Three lower bounds compared for a hindered plane rotor

(a) A plane rotor has H = −d²/dθ² + V with V = (1/2) cos 2θ + (1/4) cos 3θ, on 2π-periodic functions and in units of its rotational constant. E₀ is its lowest energy. Bound E₀ by a solvable potential, by a factorization and by Temple's inequality.
(b) As in (a), with V = (1/2) cos 2θ + (1/2) cos 3θ.

Bounds are rounded outwards (lower ones down, upper ones up), and energy variances are rounded up. Gaps, percentages and ratios of misses come from the rounded numbers as printed.

(a) The ground state has no node, so work among states even in θ. With c = cos θ ∈ [−1, 1], V = c³ + c² − 3c/4 − 1/2.

Without V, level n is n². Since
  V + 5/8 = c³ + c² − 3c/4 + 1/8 = (c − 1/4)²(c + 23/16) + (1/16)(c − 3/4)² ≥ 0
min–max gives E₀ ≥ −5/8.

For real W(θ), integrating ‖ψ′ + Wψ‖² by parts gives H = A†A + U, with A = d/dθ + W and U = V + W′ − W². As A†A ≥ 0, E₀ ≥ inf U, and a number lies under U if the difference can be written with no negative term. With W = (bc² + ac) sin θ, U = b²c⁶ + 2abc⁵ + (a² − b²)c⁴ + (−2ab + 3b + 1)c³ + (−a² + 2a + 1)c² − (2b + 3/4)c − a − 1/2, and inf U is largest near a = −0.365 and b = −0.405. For W = (−2c²/5 − 2c/5) sin θ,
  W′ = −6c³/5 − 4c²/5 + 4c/5 + 2/5 and W² = −4c⁶/25 − 8c⁵/25 + 8c³/25 + 4c²/25
  U = 4c⁶/25 + 8c⁵/25 − 13c³/25 + c²/25 + c/20 − 1/10
  U + 1/6 = (c − 3/4)²[(c + 1/4)²[(4/25)(c + 3/2)² + 7/50] + (c/100 + 7/320)] + (113/3072 − 107c/3200) ≥ 0
so E₀ ≥ −1/6 > −0.167.

Let E₁ be the next level in this sector. Without V, level n is n². Since
  V + 5/8 = c³ + c² − 3c/4 + 1/8 = (c − 1/4)²(c + 23/16) + (1/16)(c − 3/4)² ≥ 0
min–max gives E₁ ≥ 1 − 5/8 = 3/8. If E₁ ≥ ρ, then (H − E₀)(H − ρ) ≥ 0, so a state of mean energy η < ρ and variance σ² gives Temple's bounds η − σ²/(ρ − η) ≤ E₀ ≤ η.

For ψ = 1 − c²/4, Hψ = −c⁵/4 − c⁴/4 + 19c³/16 + c²/8 − 3c/4. Averaging over the normalized measure, ⟨cⁿ⁺²⟩/⟨cⁿ⟩ = (n + 1)/(n + 2) and odd moments vanish, so ⟨c²⟩ = 1/2, ⟨c⁴⟩ = 3/8, ⟨c⁶⟩ = 5/16, ⟨c⁸⟩ = 35/128 and ⟨c¹⁰⟩ = 63/256. Then
  ‖ψ‖² = ⟨c⁴/16 − c²/2 + 1⟩ = 3/128 − 1/4 + 1 = 99/128
  (ψ, Hψ) = ⟨c⁷/16 + c⁶/16 − 35c⁵/64 − 9c⁴/32 + 11c³/8 + c²/8 − 3c/4⟩ = 5/256 − 27/256 + 1/16 = −3/128
  ‖Hψ‖² = ⟨c¹⁰/16 + c⁹/8 − 17c⁸/32 − 21c⁷/32 + 441c⁶/256 + 43c⁵/64 − 113c⁴/64 − 3c³/16 + 9c²/16⟩ = 63/4096 − 595/4096 + 2205/4096 − 339/512 + 9/32 = 113/4096
so η = (−3/128)/(99/128) = −1/33 and σ² = (113/4096)/(99/128) − (1/33)² < 0.0348. Thus E₀ ≥ −1/33 − 0.0348/(3/8 + 1/33) > −0.117.

So −0.117 ≤ E₀ ≤ −0.030, a gap of 15% of the zero-point energy (0.575). Numerically (uncertified) E₀ ≈ −0.0347. On the same scale the lower bounds −0.625, −0.167 and −0.117 miss it by 103%, 23% and 14%, and the upper by 0.82%. Here Temple's inequality comes 0.1323/0.0823 ≈ 1.6 times closer than the factorization.

(b) With c = cos θ ∈ [−1, 1], V = 2c³ + c² − 3c/2 − 1/2.

Without V, level n is n². Since
  V + 5/6 = 2c³ + c² − 3c/2 + 1/3 = (c − 3/8)²(2c + 493/208) + (27/208)(c − 1/72)² ≥ 0
min–max gives E₀ ≥ −5/6.

With W = (bc² + ac) sin θ, U = b²c⁶ + 2abc⁵ + (a² − b²)c⁴ + (−2ab + 3b + 2)c³ + (−a² + 2a + 1)c² − (2b + 3/2)c − a − 1/2, and inf U is largest near a = −0.258 and b = −0.764. For W = (−3c²/4 − c/4) sin θ,
  W′ = −9c³/4 − c²/2 + 3c/2 + 1/4 and W² = −9c⁶/16 − 3c⁵/8 + c⁴/2 + 3c³/8 + c²/16
  U = 9c⁶/16 + 3c⁵/8 − c⁴/2 − 5c³/8 + 7c²/16 − 1/4
  U + 1/4 = 9c⁶/16 + 3c⁵/8 − c⁴/2 − 5c³/8 + 7c²/16 = (9/16)c²(c − 2/3)²(c + 1)² + (3/16)c²(1 − c)² ≥ 0
so E₀ ≥ −1/4 = −0.25.

Without V, level n is n². Since
  V + 5/6 = 2c³ + c² − 3c/2 + 1/3 = (c − 3/8)²(2c + 493/208) + (27/208)(c − 1/72)² ≥ 0
min–max gives E₁ ≥ 1 − 5/6 = 1/6.

For ψ = 1 − c²/3, Hψ = −2c⁵/3 − c⁴/3 + 5c³/2 − c²/6 − 3c/2 + 1/6. Averaging over the normalized measure, ⟨cⁿ⁺²⟩/⟨cⁿ⟩ = (n + 1)/(n + 2) and odd moments vanish, so ⟨c²⟩ = 1/2, ⟨c⁴⟩ = 3/8, ⟨c⁶⟩ = 5/16, ⟨c⁸⟩ = 35/128 and ⟨c¹⁰⟩ = 63/256. Then
  ‖ψ‖² = ⟨c⁴/9 − 2c²/3 + 1⟩ = 1/24 − 1/3 + 1 = 17/24
  (ψ, Hψ) = ⟨2c⁷/9 + c⁶/9 − 3c⁵/2 − 5c⁴/18 + 3c³ − 2c²/9 − 3c/2 + 1/6⟩ = 5/144 − 5/48 − 1/9 + 1/6 = −1/72
  ‖Hψ‖² = ⟨4c¹⁰/9 + 4c⁹/9 − 29c⁸/9 − 13c⁷/9 + 301c⁶/36 − c⁵/18 − 91c⁴/12 + 4c³/3 + 79c²/36 − c/2 + 1/36⟩ = 7/64 − 1015/1152 + 1505/576 − 91/32 + 79/72 + 1/36 = 47/384
so η = (−1/72)/(17/24) = −1/51 and σ² = (47/384)/(17/24) − (1/51)² < 0.173. Thus E₀ ≥ −1/51 − 0.173/(1/6 + 1/51) > −0.949.

So −0.250 ≤ E₀ ≤ −0.019, a gap of 30% of the zero-point energy (0.771). Numerically (uncertified) E₀ ≈ −0.0456. On the same scale the lower bounds −0.834, −0.250 and −0.949 miss it by 102%, 27% and 117%, and the upper by 3.5%. Here the factorization comes 0.7884/0.2044 ≈ 3.9 times closer than the solvable potential.